Bounds from concavity in the extended Hubbard model on the chain at n = 1

Spin-½ electrons move on an infinite one-dimensional lattice. The bonds are j–(j+1). Each site has two bonds.

  H = Σ_bonds [−t T_ij + V q_i q_j] + Σ_sites (U/2) q_i²,

with T_ij = Σ_σ (c†_iσ c_jσ + h.c.) and q_i = n_i − 1. Here t = 1, V = 3 and U = 10. There is n = 1 electron per site, and e is the ground-state energy per site. What do energy bounds at other values of U prove about w = ⟨∂H/∂U⟩ per site, in any ground state at U = 10?

Bounds on e and w are rounded outwards (lower ones down, upper ones up). Gaps come from the printed numbers.

Here w = 0.5⟨q_i²⟩, averaged over equivalent terms. The ground state at U = 10 is a trial state at any other U, so e(U) ≤ e(10) + (U − 10)w. A lower bound at a larger U therefore limits w from below, and one at a smaller U from above.

Lower bounds come from Anderson's argument. In a symmetry-averaged state equivalent terms have equal means, so one cell of H has the same mean as any cluster operator h with the same total coefficient for each type of term. That mean is at least the lowest level of h over all particle numbers. The coefficients are optimized on the sites 0 1 2 3, and then on 0 1 2 3 4 5 6 7, there with T_ij and S_i·S_j allowed on further pairs (S_i the spin at i), in 9 s a point. Upper bounds are from matrix-product states of bond dimension up to 56. The gap between the two is given relative to the energy that the upper bound gains over uncorrelated sites, filled at random so as to minimize just the on-site terms. These have energy 0.

At U = 10, with sites numbered from 1 as listed, the coefficients on four sites round to
  h = −0.5(T_12 + T_34)/2 − 0.5 T_23 + 0.25(q_1² + q_4²)/2 + 4.75(q_2² + q_3²)/2 + 1.5(q_1 q_2 + q_3 q_4)/2 + 1.5 q_2 q_3.
With 0, 1, 2, … electrons the lowest levels are about 8.00, 2.86, −0.09, −0.28, −0.427, −0.28, −0.09, 2.86, 8.00. The proved minimum gives e ≥ −0.4275.

At U = 20, the coefficients on four sites round to
  h = −0.5(T_12 + T_34)/2 − 0.5 T_23 + 0.11(q_1² + q_4²)/2 + 9.89(q_2² + q_3²)/2 + 1.5(q_1 q_2 + q_3 q_4)/2 + 1.5 q_2 q_3.
The levels are about 13.00, 5.30, −0.03, −0.11, −0.177, −0.11, −0.03, 5.30, 13.00. The proved minimum gives e ≥ −0.1771.

The table's other lower bounds, including all those on 8 sites, come from separate certificates that are not shown. Unless stated otherwise, what follows uses the better lower bound in each row.
U | lower bound, 4 sites | lower bound, 8 sites | upper bound | gap
0 | −3.2503 | −3.2205 | – | –
2.5 | −2.1133 | −2.0519 | – | –
5 | −1.1672 | −0.9954 | −0.9742 | 2.2%
7.5 | −0.6471 | −0.5313 | – | –
10 | −0.4275 | −0.3717 | −0.3638 | 2.2%
15 | −0.2510 | −0.2286 | – | –
20 | −0.1771 | −0.1638 | −0.1606 | 2.0%
30 | −0.1114 | −0.1041 | – | –
40 | −0.0812 | −0.0762 | – | –

The chords from U = 10 are:
  to 0: w ≤ (−0.3638 + 3.2205)/10 ≤ 0.286
  to 2.5: w ≤ (−0.3638 + 2.0519)/7.5 ≤ 0.226
  to 5: w ≤ (−0.3638 + 0.9954)/5 ≤ 0.127
  to 7.5: w ≤ (−0.3638 + 0.5313)/2.5 ≤ 0.067
  to 15: w ≥ (−0.2286 + 0.3638)/5 ≥ 0.027
  to 20: w ≥ (−0.1638 + 0.3638)/10 ≥ 0.020
  to 30: w ≥ (−0.1041 + 0.3638)/20 ≥ 0.012
  to 40: w ≥ (−0.0762 + 0.3638)/30 ≥ 0.009
So 0.027 ≤ w ≤ 0.067, from U = 15 and 7.5. The trial state has 0.044 (uncertified). With four sites the range is 0.022 to 0.114.

At U = 5 the best chords go to 7.5 and 2.5: w ≥ (−0.5313 + 0.9742)/2.5 ≥ 0.177 and w ≤ (−0.9742 + 2.0519)/2.5 ≤ 0.432, against 0.385 in the trial state.
At U = 20 the best chords go to 30 and 15: w ≥ (−0.1041 + 0.1606)/10 ≥ 0.005 and w ≤ (−0.1606 + 0.2286)/5 ≤ 0.014, against 0.009 in the trial state.
Thus w falls by at least 0.163 from U = 5 to 20. Concavity also fills in the table: e(12.5) is at least the average of −0.3717 and −0.2286, so at least −0.3002, and at most −0.3638 + 2.5 × (0.067) ≤ −0.1963.